Two-electron density-matrix bounds for NSN⁺ with N–S at 2.6 Å, (9e, 9o)

The model geometry is linear, with these bond lengths in Å: each N–S 1.50. From there N1–S and N2–S are set to 2.6 Å, the pieces moving rigidly. H is the Coulomb Hamiltonian of 9 electrons in the 9 natural orbitals of a ²Au CASSCF/cc-pVDZ solution, with 10 inner orbitals (5 ag, 3 b₁u, 1 b₂u, 1 b₃u) kept full. This finite model is defined by its integrals in double precision, and its lower bounds say nothing about the continuum.

Orbitals (D2h labels; main atomic weights):
1 (b₁u): σ(N–S); S 3p 57%, N 2p 41%
2 (b₂u), 3 (b₃u): π(N–S); S 3p 53%, N 2p 47%
4 (b₂g), 5 (b₃g): nonbonding π; N 2p 100%
6 (ag): nonbonding σ; N 2p 99%
7 (b₂u), 8 (b₃u): π*(N–S); N 2p 53%, S 3p 47%
9 (b₁u): σ*(N–S); N 2p 58%, S 3p 40%

The determinant Φ with occupations |220021200⟩ and unpaired spins up lies at −505.4263 hartree. E is H's lowest doublet eigenvalue, in millihartree (mEh) from there, and −E will be called the correlation energy. How closely does each positivity condition bound E, and what does it forbid?

Energy bounds are rounded outwards (lower ones down, upper ones up). The gaps and percentages that follow come from the printed numbers.

⟨H⟩ is linear in the one- and two-electron density matrices (the moments), so its minimum under conditions that every state obeys is a lower bound, here certified in interval arithmetic. The minimizing moments are called the optimum. With annihilators a, occupations n = a†a and their total N, ⟨B†B⟩ ≥ 0 for any linear combination B of monomials aa (D), a†a† (Q) or a†a (G). For aaa (T1) or a†aa (T2), the three-electron terms cancel in ⟨B†B + BB†⟩ ≥ 0. With S_z = S = 1/2, the sum rules are ⟨X(N↑ − 5)⟩ = ⟨X(N↓ − 4)⟩ = ⟨XS₊⟩ = 0 for X = 1 or a†a. They fix 10 ↑↑, 20 ↑↓ and 6 ↓↓ electron pairs, and 6, 20 and 10 hole pairs. The 699 distinct moments fill blocks of these sizes.
operators | Ag | B₁g | B₂g | B₃g | Au | B₁u | B₂u | B₃u
D, Q, ΔS_z = 0 | 15 | 10 | 10 | 10 | 8 | 12 | 8 | 8
D, Q, ΔS_z = ±1 | 3 | 5 | 5 | 5 | 4 | 6 | 4 | 4
G, ΔS_z = 0 | 30 | 20 | 20 | 20 | 16 | 24 | 16 | 16
G, ΔS_z = ±1 | 15 | 10 | 10 | 10 | 8 | 12 | 8 | 8
T1, ΔS_z = ±1/2 | 41 | 39 | 41 | 41 | 42 | 40 | 40 | 40
T1, ΔS_z = ±3/2 | 11 | 13 | 11 | 11 | 14 | 8 | 8 | 8
T2, ΔS_z = ±1/2 | 132 | 117 | 132 | 132 | 126 | 138 | 138 | 138
T2, ΔS_z = ±3/2 | 41 | 39 | 41 | 41 | 42 | 40 | 40 | 40

Full CI (1,088 ²Au functions) gives a state Ψ with the leading weights |221211000⟩ 0.030, |212121000⟩ 0.030, |222101100⟩ 0.030, |222011010⟩ 0.030, |212101200⟩ 0.024, |221011020⟩ 0.024 and occupations 1.471, 1.118, 1.118, 1.000, 1.000, 0.995, 0.882, 0.882, 0.534. By symmetry Φ has no weight in it, so the correlation energy here includes a change of configuration. Another doublet lies only about 7.5 mEh higher, so an optimum may resemble a mixture of states more than Ψ. Ψ proves E ≤ −518.41 and is numerically exact, so a lower bound's gap to that is its own slack.

In the ladder, Pauli caps each spin orbital at one electron. An eigenvalue is the least value of a condition's mean square over B with coefficients of norm 1, and the last column has those below −10⁻⁵ of the next two conditions, at each optimum.
conditions | E ≥ | gap | gap over −E | seconds | eigenvalues
D | −6322 | 5803.59 | 1119% | 0.3 | Q −3.5, G −16
D+Pauli | −6203 | 5684.59 | 1097% | 0.3 | Q −1.0, G −5.5
DQ | −3788 | 3269.59 | 631% | 0.4 | G −2.7, T1 −0.50
DG | −551.9 | 33.49 | 6.5% | 0.6 | Q −0.065, T1 −0.14
DQG | −544.5 | 26.09 | 5.0% | 0.6 | T1 −0.13, T2 −0.19
DQG+T1 | −530.38 | 11.97 | 2.3% | 1.5 | T2 −0.055
DQG+T2 | −526.08 | 7.67 | 1.5% | 7.4 | T1 −0.0054
DQG+T1+T2 | −525.28 | 6.87 | 1.3% | 8.3 | –

D alone lets orbital 6 [nonbonding σ] hold 4.50 electrons, and Pauli closes 2.1% of the D gap.

The D+Pauli optimum violates Q, for example on orbital 6 [nonbonding σ]. For B = a†₆↑a†₆↓, B†B = (1−n₆↑)(1−n₆↓) = 1 − n₆↑ − n₆↓ + n₆↑n₆↓ has the mean 0.112 in Ψ, but −1.000 in that optimum. In all, Q closes 42% of the D+Pauli gap. Imposing this inequality alone gains next to nothing.

The DQ optimum violates G, for example on orbitals 2 [π(N–S)], 4 [nonbonding π] and 7 [π*(N–S)]. Take B₁ = a†₇↑a₄↓ and B₂ = a†₂↑a₄↓.
rounded mean of | Ψ | DQ
B₁†B₁ = n₄↓(1−n₇↑) = n₄↓ − n₄↓n₇↑ | 0.164 | 0.005
B₂†B₂ = (1−n₂↑)n₄↓ = n₄↓ − n₂↑n₄↓ | 0.120 | −0.060
B₁†B₂ = −n₄↓a†₂↑a₇↑ | −0.033 | 0.526
The last column's −0.060 for B₂ is already impossible, and the cross term makes it worse. For B = B₁ − B₂, ⟨B†B⟩ = 0.005 − 0.060 − 2×0.526 = −1.107, against 0.350 in Ψ. In all, G closes 99.2% of the DQ gap. Imposing this 2×2 block alone gains next to nothing. All of G on these 3 orbitals gains next to nothing.

The DG optimum violates Q, for example on orbitals 2 [π(N–S)] and 7 [π*(N–S)]. Take B₁ = a†₇↑a†₇↓, B₂ = a†₂↑a†₂↓, B₃ = a†₂↓a†₇↑ and B₄ = a†₂↑a†₇↓.
rounded mean of | Ψ | DG
B₁†B₁ = (1−n₇↑)(1−n₇↓) = 1 − n₇↑ − n₇↓ + n₇↑n₇↓ | 0.354 | 0.466
B₂†B₂ = (1−n₂↑)(1−n₂↓) = 1 − n₂↑ − n₂↓ + n₂↑n₂↓ | 0.235 | 0.239
B₃†B₃ = (1−n₂↓)(1−n₇↑) = 1 − n₂↓ − n₇↑ + n₂↓n₇↑ | 0.129 | 0.093
B₄†B₄ = (1−n₂↑)(1−n₇↓) = 1 − n₂↑ − n₇↓ + n₂↑n₇↓ | 0.138 | 0.090
B₁†B₂ = a₇↓a₇↑a†₂↑a†₂↓ = a†₂↑a†₂↓a₇↓a₇↑ | −0.191 | −0.238
B₁†B₃ = (1 − n₇↑)a†₂↓a₇↓ | −0.136 | −0.139
B₁†B₄ = −(1 − n₇↓)a†₂↑a₇↑ | −0.040 | 0.022
B₂†B₃ = (1 − n₂↓)a†₇↑a₂↑ | 0.024 | −0.015
B₂†B₄ = −(1 − n₂↑)a†₇↓a₂↓ | 0.121 | 0.091
B₃†B₄ = a₇↑a₂↓a†₂↑a†₇↓ = a†₂↑a†₇↓a₇↑a₂↓ | 0.036 | 0.012
For B = B₁ + B₂ + B₃ − B₄, the last column gives ⟨B†B⟩ = 0.466 + 0.239 + 0.093 + 0.090 − 2×0.238 − 2×0.139 − 2×0.022 − 2×0.015 − 2×0.091 − 2×0.012 = −0.146, against 0.016 in Ψ. In all, Q closes 22% of the DG gap. Imposing this 4×4 block alone gives E ≥ −550.3, or 22% of the gain from Q. All of Q on these 2 orbitals gives E ≥ −550.3, or 22% of that gain.

The DQG optimum violates T1, for example on orbitals 1 [σ(N–S)], 6 [nonbonding σ] and 9 [σ*(N–S)]. For B = a₉↑a₆↑a₁↑ (braces are anticommutators), {B†, B} = n₁↑n₆↑n₉↑ + (1−n₁↑)(1−n₆↑)(1−n₉↑) = 1 − n₁↑ − n₆↑ − n₉↑ + n₁↑n₆↑ + n₁↑n₉↑ + n₆↑n₉↑ has the mean 0.032 in Ψ, but −0.025 in that optimum. In all, T1 closes 54% of the DQG gap. Imposing this inequality alone gains next to nothing. All of T1 on these 3 orbitals gives E ≥ −543.7, or 5.7% of the gain from T1.

The DQG optimum violates T2, for example on orbitals 2 [π(N–S)] and 6 [nonbonding σ]. For B = a†₂↓a₆↓a₆↑, {B†, B} = (1−n₂↓)n₆↑n₆↓ + n₂↓(1−n₆↑)(1−n₆↓) = n₂↓ − n₂↓n₆↑ − n₂↓n₆↓ + n₆↑n₆↓ has the mean 0.110 in Ψ, but −0.038 in that optimum. In all, T2 closes 71% of the DQG gap. Imposing this inequality alone gains next to nothing. All of T2 on these 2 orbitals gains next to nothing.

T2 closes 43% of the DQG+T1 gap. Its eigenvalue −0.055 at that optimum belongs to B = 0.47 a†₃↓a₄↑a₃↑ + 0.38 a†₈↓a₈↑a₄↑ + 0.28 a†₁↓a₄↑a₁↑ + 0.28 a†₄↓a₈↑a₃↑ + 0.26 a†₂↓a₄↑a₂↑ + …

The optima's moments, here and above, are uncertified. In this selection, n with no arrow counts both spins, and S is an orbital's spin.
rounded mean of | Ψ | DQG+T1+T2 | DQG+T1 | DQG | DQ
n₁ | 1.471 | 1.485 | 1.504 | 1.561 | 1.046
n₂, n₃ | 1.118 | 1.201 | 1.242 | 1.255 | 1.006
n₄, n₅ | 1.000 | 0.985 | 0.983 | 0.981 | 1.000
n₆ | 0.995 | 0.974 | 0.974 | 0.964 | 1.006
n₇, n₈ | 0.882 | 0.824 | 0.780 | 0.778 | 0.994
n₉ | 0.534 | 0.520 | 0.511 | 0.448 | 0.948
a†₉↑a†₉↓a₁↓a₁↑ | −0.204 | −0.196 | −0.213 | −0.314 | −0.022
a†₇↑a†₇↓a₂↓a₂↑ | −0.191 | −0.190 | −0.221 | −0.187 | −0.039
a†₈↑a†₈↓a₄↓a₄↑ | −0.097 | −0.092 | −0.083 | −0.095 | −0.002
S₂·S₆ | −0.098 | −0.086 | −0.063 | −0.120 | 0.236
S₆·S₇ | −0.097 | −0.095 | −0.075 | −0.128 | 0.246

So −525.28 ≤ E ≤ −518.41.